A Landau-level droplet of five spin-polarized fermions at L = 23 with Coulomb repulsion: bounds from smaller clusters

Five spin-polarized fermions in the plane are restricted to one Landau level, with orbitals of angular momentum 0, 1, 2, … and total angular momentum L = 23, which leaves 57 states. A pair of relative angular momentum m (odd) has the energy V_m = (2m − 1)!!/(2m)!!, which is 1/r in the lowest level, scaled. Bound the least interaction energy E.

Bounds are rounded outwards (lower ones down, upper ones up), the certificate's constant down, and the first term of each S(x) up. Gaps come from the printed numbers.

The energy is Σ V_m n_m, where n_m ≥ 0 is the mean number of pairs with that m, so conditions on the n_m bound it from below. The m of the 10 pairs sum to 5/2 times the part of L that isn't in the centre of mass, so Σ m n_m ≤ 5·23/2 = 57.5, a mean m ≤ 23/4. The optimum, on the convex hull of V_m, is n₅ = 6.25 and n₇ = 3.75, with V₅ = 63/256 and V₇ = 429/2048, so E ≥ 6.25·(63/256) + 3.75·(429/2048) → 2.32.

The guiding-centre structure factor at wave number √x is a mean square. Averaged over directions, that says S(x) = 2.5 exp(x/2) + Σ n_m L_m(x) ≥ 0, with Laguerre's L_m. With the first term rounded up, that optimum has S(0.6) ≈ 3.38 + 6.25·(−0.534) + 3.75·(−0.504) ≈ −1.8. Imposing it at 19 points up to x = 5 gives 2.51, at n₃ ≈ 4.76, n₅ ≈ 0.979 and n₉ ≈ 4.26 (rounded afterwards). The rounded certificate is V_m ≥ 0.4056 − 0.0204 m + 0.108 L_m(0.6) for m = 1, 3, …, 23, so E ≥ 10·0.4056 − 0.0204·57.5 − 0.108·3.38 ≥ 2.51.

Clusters give another bound. Let e_k(M) be the least energy of k particles with angular momentum M. Any k of the five have the same energy per pair as the whole, and a mean internal M ≤ 23(k − 1)/4, so the lower convex hull of e_k over all M ≤ 23 bounds that energy. Only M near the mean are listed, but the hull also takes in the others, bounded by diagonalization or by the hull for k − 1.
k = 3, mean M ≤ 23/2: for M = 7 to 16, e₃ ≥ 1.0056, 0.9651, 0.8085, 0.8085, 0.7785, 0.6986, 0.6986, 0.6823, 0.6234, 0.6234. The hull rests on M = 9 and 12, so E ≥ (10/3)·[(1/6)·0.8085 + (5/6)·0.6986] ≥ 2.38.
k = 4, mean M ≤ 69/4: for M = 13 to 22, e₄ ≥ 1.8523, 1.6933, 1.6933, 1.6519, 1.6131, 1.4733, 1.4733, 1.4423, 1.4038, 1.3289. The hull rests on M = 14 and 18, so E ≥ (10/6)·[(3/16)·1.6933 + (13/16)·1.4733] ≥ 2.52.

From above, the best single configuration, in the orbitals 1, 4, 5, 6, 7, has n₁, n₃, …, n₁₅ ≈ 2.42, 1.27, 2.33, 1.29, 1.17, 1.10, 0.42, 0 and, from all its unrounded n_m, E ≤ 2.92. Diagonalization gives 1.44, 1.96, 2.64, 1.70, 0.91, 0.65, 0.43, 0.22 and E ≤ 2.73.
bound | largest matrix | E ≥ | gap/2.73 | time
pairs | 1 | 2.32 | 15% | –
pairs and S(x) | 1 | 2.51 | 8.1% | 4 ms
k = 3 | 21 | 2.38 | 13% | 10 ms
k = 4 | 72 | 2.52 | 7.7% | 30 ms

For L = 20 to 25, the best of these methods, rerun at each L, put E in [2.73, 2.87], [2.66, 2.87], [2.59, 2.75], [2.52, 2.73], [2.46, 2.68], [2.41, 2.54].